Bounds on the magnetization curve of the spin-1/2 Heisenberg antiferromagnet on a 1/6-depleted simple cubic lattice, J = (1/2, 3/4, 1)

Spins 1/2 sit on an infinite simple cubic lattice with 1/6 of its sites removed. Its 3D cell has five sites (A1, A2, B1, B2, C), and B1(−1,0,0) is B1 shifted by (−1,0,0) cells. Each cell's twelve bonds form three symmetry classes:
class 1, J₁ = 1/2: A1–B1, A1–B1(−1,0,0), A1–B1(0,−1,0), A1–B1(−1,−1,0), A2–B2, A2–B2(1,0,0), A2–B2(0,1,0), A2–B2(1,1,0) (making sheets)
class 2, J₂ = 3/4: A1–B2, A2–B1 (making dimers)
class 3, J₃ = 1: A1–C(0,0,1), A2–C (making three-site paths)
H = Σ J Sᵢ·Sⱼ − h Σ Sᶻᵢ counts each bond once, with ħ = 1. Bound the ground-state energy per site e at every h ≥ 0, and the field h* at which all spins become polarized.

Decimal bounds and ranges are rounded outwards (lower ends down, upper ends up). Gaps come from the rounded bounds.

Let c₁, c₂, c₃ be the mean of ⟨S·S⟩ over each class, and m that of ⟨Sᶻ⟩, which by site letter is m = (2/5)m(A) + (2/5)m(B) + (1/5)m(C). Then e = (4/5)c₁ + (3/10)c₂ + (2/5)c₃ − hm. A piece with total spin T has Tᶻ ≤ T, so any rising line under its levels, plotted against T, is an operator inequality in Tᶻ. Averaged over the piece's symmetry copies, it holds for these means in any state. S₁, S₂, … are a piece's spins as listed, and a sum of spins shares its letter with its quantum number.

The bond A1–B1 has levels −3/4, 1/4 at T = 0, 1, so c₁ ≥ max[−3/4, m(A) + m(B) − 3/4].
The bond A1–B2 likewise gives c₂ ≥ max[−3/4, m(A) + m(B) − 3/4].
The bond A1–C(0,0,1) likewise gives c₃ ≥ max[−3/4, m(A) + m(C) − 3/4].
(a) On the six-arm star {A1, B1, B2, B1(−1,0,0), B1(0,−1,0), C(0,0,1), B1(−1,−1,0)}, K = S₂+…+S₇ and T = S₁+K give S₁·K = (1/2)T(T+1) − (1/2)K(K+1) − 3/8. Its lowest level for each T is −1, −3/2, −2, 3/2 at T = 1/2, 3/2, 5/2, 7/2, and Tᶻ averages to m(A) + 5m(B) + m(C). So
  4c₁ + c₂ + c₃ ≥ max[−2, (7/2)m(A) + (35/2)m(B) + (7/2)m(C) − 43/4].
(b) On the two-arm star {A1, B1, C(0,0,1)}, K = S₂+S₃ and T = S₁+K give S₁·K = (1/2)T(T+1) − (1/2)K(K+1) − 3/8. Its lowest level for each T is −1, 1/2 at T = 1/2, 3/2, and Tᶻ averages to m(A) + m(B) + m(C). So
  c₁ + c₃ ≥ max[−1, (3/2)m(A) + (3/2)m(B) + (3/2)m(C) − 7/4].
(c) The two-arm star {C, A2, A1(0,0,−1)} has the levels of (b), and Tᶻ averages to 2m(A) + m(C). So
  2c₃ ≥ max[−1, 3m(A) + (3/2)m(C) − 7/4].

Minimizing e under these, with c₁ ≤ 1/4, c₂ ≤ 1/4, c₃ ≤ 1/4, |m(A)| ≤ 1/2, |m(B)| ≤ 1/2 and |m(C)| ≤ 1/2, gives a broken line:
h | optimal c₁, c₂, c₃ | optimal m(A), m(B), m(C) | e ≥
0 to 1/4 | −3/16, −3/4, −1/2 | −1/2, 1/2, 1/2 | −23/40 − (1/10)h
1/4 to 3/5 | −13/56, −4/7, −1/2 | −31/112, 51/112, 1/2 | −39/70 − (6/35)h
3/5 to 27/10 | −3/10, −3/10, −1/2 | −1/60, 7/15, 11/60 | −53/100 − (13/60)h
27/10 to 13/4 | −17/44, −17/44, −3/44 | −1/22, 9/22, 1/2 | −199/440 − (27/110)h
above 13/4 | 1/4, 1/4, 1/4 | 1/2, 1/2, 1/2 | 3/8 − (1/2)h
As e is concave in h, and its slope is at least −1/2, only the corners need proof, each by a positive combination of the inequalities:
  h = 0: e = (1/10)c₂ + (1/5)(4c₁ + c₂ + c₃) + (1/5)c₃ ≥ −3/40 − 2/5 − 1/10 = −23/40
  h = 1/4: e = (1/20)(−m(C)) + (1/10)(c₂ − m(A) − m(B)) + (1/5)(4c₁ + c₂ + c₃) + (1/5)c₃ ≥ −1/40 − 3/40 − 2/5 − 1/10 = −3/5
  h = 3/5: e = (3/25)(c₂ − m(A) − m(B)) + (9/50)(4c₁ + c₂ + c₃) + (1/25)(2c₁ + 2c₃ − 3m(A) − 3m(B) − 3m(C)) + (7/50)c₃ ≥ −9/100 − 9/25 − 7/50 − 7/100 = −33/50
  h = 27/10: e = (7/25)(c₁ − m(A) − m(B)) + (13/50)(c₂ − m(A) − m(B)) + (1/25)(4c₁ + c₂ + c₃) + (9/50)(2c₁ + 2c₃ − 3m(A) − 3m(B) − 3m(C)) ≥ −21/100 − 39/200 − 2/25 − 63/100 = −223/200
  h = 13/4: e = (1/20)(−m(C)) + (2/5)(c₁ − m(A) − m(B)) + (3/10)(c₂ − m(A) − m(B)) + (1/5)(2c₁ + 2c₃ − 3m(A) − 3m(B) − 3m(C)) ≥ −1/40 − 3/10 − 9/40 − 7/10 = −5/4

Trial states give upper bounds. In the cone state the spins have azimuth 0° at A1, 0° at A2, 180° at B1, 180° at B2, 180° at C in every cell, and one polar angle θ. So e ≤ −(3/8) sin²θ + (3/8) cos²θ − (1/2)h cos θ, which is least at cos θ = (1/3)h, up to 1.
State 1 has A1 and A2 down and the rest up: c₁ = −1/4, c₂ = −1/4, c₃ = −1/4 and m = 1/10, so e ≤ −3/8 − (1/10)h.
State 2 has all spins up: c₁ = 1/4, c₂ = 1/4, c₃ = 1/4 and m = 1/2, so e ≤ 3/8 − (1/2)h.

The pieces are added one at a time below. Gaps are relative to 0.375, the size of the trial energy at h = 0. The last column is what the inequalities allow once e is at most the trial energy, before that is rounded.
h | e ≥ from bonds | with (a) | with (b) | with (c) | e ≤ | gap | m over its saturated value
0 | −1.125 | −0.625 | −0.625 | −0.575 | −0.375 (state 1) | 53% | ≤ 0.54
0.5 | −1.175 | −0.675 | −0.675 | −0.643 | −0.425 (state 1) | 58% | ≤ 0.60
1 | −1.225 | −0.775 | −0.775 | −0.747 | −0.475 (state 1) | 73% | ≤ 0.69
1.5 | −1.275 | −0.875 | −0.875 | −0.855 | −0.562 (cone) | 78% | ≤ 0.79
2 | −1.325 | −1.005 | −0.975 | −0.964 | −0.708 (cone) | 68% | 0.13 to 0.87
2.5 | −1.375 | −1.135 | −1.075 | −1.072 | −0.895 (cone) | 47% | 0.26 to 0.95
3 | −1.425 | −1.265 | −1.189 | −1.189 | −1.125 (state 2) | 17% | 0.38 to 1.00

Above h = 13/4 the lower bound equals the polarized state's energy, so h* ≤ 13/4. The cone is lower than that state up to h = 3. Small tilts εu, with u = 4, 4, −3, −3, −2 on A1, A2, B1, B2, C, do better. As Σ(uᵢ − uⱼ)² is 392, 98 and 72 by class, they change a cell's energy by ε²/2 times hΣSᵢuᵢ² − ΣJSᵢSⱼ(uᵢ − uⱼ)² = 27h − 683/8, which is negative for h < 683/216. So 3.162 ≤ h* ≤ 3.250.